A ring of 23 squares around 1/10 of a flux quantum

· A B C D · ·
· E F ○ G H I
· J K ○ L · ·
· M N O P · ·
Q R S T U V ·
· W · · · · ·

A flux f = 1/10 threads the hole ○, and the lettered unit squares are field-free, with Neumann walls. Bound the lowest eigenvalue λ₁ of the continuum magnetic Laplacian.

Bounds, including those on the difference between two levels, are rounded outwards (lower ones down, upper ones up). Gaps and that difference come from the printed bounds.

For an upper bound, let ψ have constant modulus, and let its phase change only across the strips from the hole to the outside: C and L of length 1; EF, JK and OT of length 2; GHI of length 3. They add like resistors, to Σ1/length = 23/6, so λ₁ ≤ (π/5)²/(23×23/6) ≤ 0.00448.

From below, split ψ into its means on the squares and a remainder, which costs at least π². That gives 1/λ₁ ≤ 1/a + 1/π², where a is the lowest level of the squares' graph Laplacian, with the phase π/5 on NO and ST. Less 0.00211, that matrix has these Gaussian pivots:

square | neighbours | diagonal | pivot
A | B E | 1.99789 | 1.998
B | A C F | 2.99789 | 2.497
C | B D | 1.99789 | 1.597
D | C G | 1.99789 | 1.372
E | A F J | 2.99789 | 2.360
F | B E K | 2.99789 | 1.764
G | D H L | 2.99789 | 2.235
H | G I | 1.99789 | 1.550
I | H | 0.99789 | 0.353
J | E K M | 2.99789 | 2.399
K | F J N | 2.99789 | 1.693
L | G P | 1.99789 | 1.168
M | J N R | 2.99789 | 2.396
N | K M O S | 3.99789 | 2.661
O | N P T | 2.99789 | 2.622
P | L O U | 2.99789 | 1.724
Q | R | 0.99789 | 0.998
R | M Q S W | 3.99789 | 2.436
S | N R T | 2.99789 | 1.903
T | O S U | 2.99789 | 1.710
U | P T V | 2.99789 | 1.372
V | U | 0.99789 | 0.269
W | R | 0.99789 | 0.00020

All 23 are positive, so a > 0.00211 and λ₁ ≥ 0.00210. On Crouzeix–Raviart triangles of diameter h:

h | edges | Liu's bound | linear Ritz | gap/Ritz | time
1 | 155 | 0.00229 | 0.00285 | 20% | 20 ms
1/2 | 586 | 0.00243 | 0.00266 | 8.6% | 40 ms
1/4 | 2276 | 0.002495 | 0.002585 | 3.5% | 60 ms
1/8 | 8968 | 0.002521 | 0.002558 | 1.4% | 0.4 s

Given Liu's bound on a higher level, Lehmann–Goerisch with quartic elements encloses two.

f | graph bound | given | λ₁ | λ₂ | strips' bound
1/10 | 0.00210 | λ₃ ≥ 0.288 | 0.002539 to 0.002540 | 0.1760 to 0.1761 | 6π²/13225 ≤ 0.00448
1/5 | 0.00830 | λ₃ ≥ 0.305 | 0.009968 to 0.009969 | 0.1541 to 0.1542 | 24π²/13225 ≤ 0.0180
3/10 | 0.0178 | λ₃ ≥ 0.324 | 0.02156 to 0.02157 | 0.1288 to 0.1289 | 54π²/13225 ≤ 0.0403
2/5 | 0.0290 | λ₃ ≥ 0.338 | 0.03510 to 0.03511 | 0.1060 to 0.1061 | 96π²/13225 ≤ 0.0717
9/20 | 0.0333 | λ₃ ≥ 0.343 | 0.04058 to 0.04059 | 0.09815 to 0.09817 | 243π²/26450 ≤ 0.0907
1/2 | 0.0352 | λ₃ ≥ 0.345 | 0.04282 to 0.04283 | 0.09510 to 0.09512 | 6π²/529 ≤ 0.112

At f = 1/2 they avoid crossing by 0.0522 to 0.0523, and the lower quartic state has these probabilities, in percent and uncertified:

   ·  3.7  2.6  0.8 <0.1    ·    ·
   ·  4.5  4.0    ○  0.4  0.4  0.4
   ·  5.6  5.4    ○  1.9    ·    ·
   ·  6.7  6.2  5.4  4.3    ·    ·
 8.1  7.5  6.8  6.0  5.5  5.7    ·
   ·  8.1    ·    ·    ·    ·    ·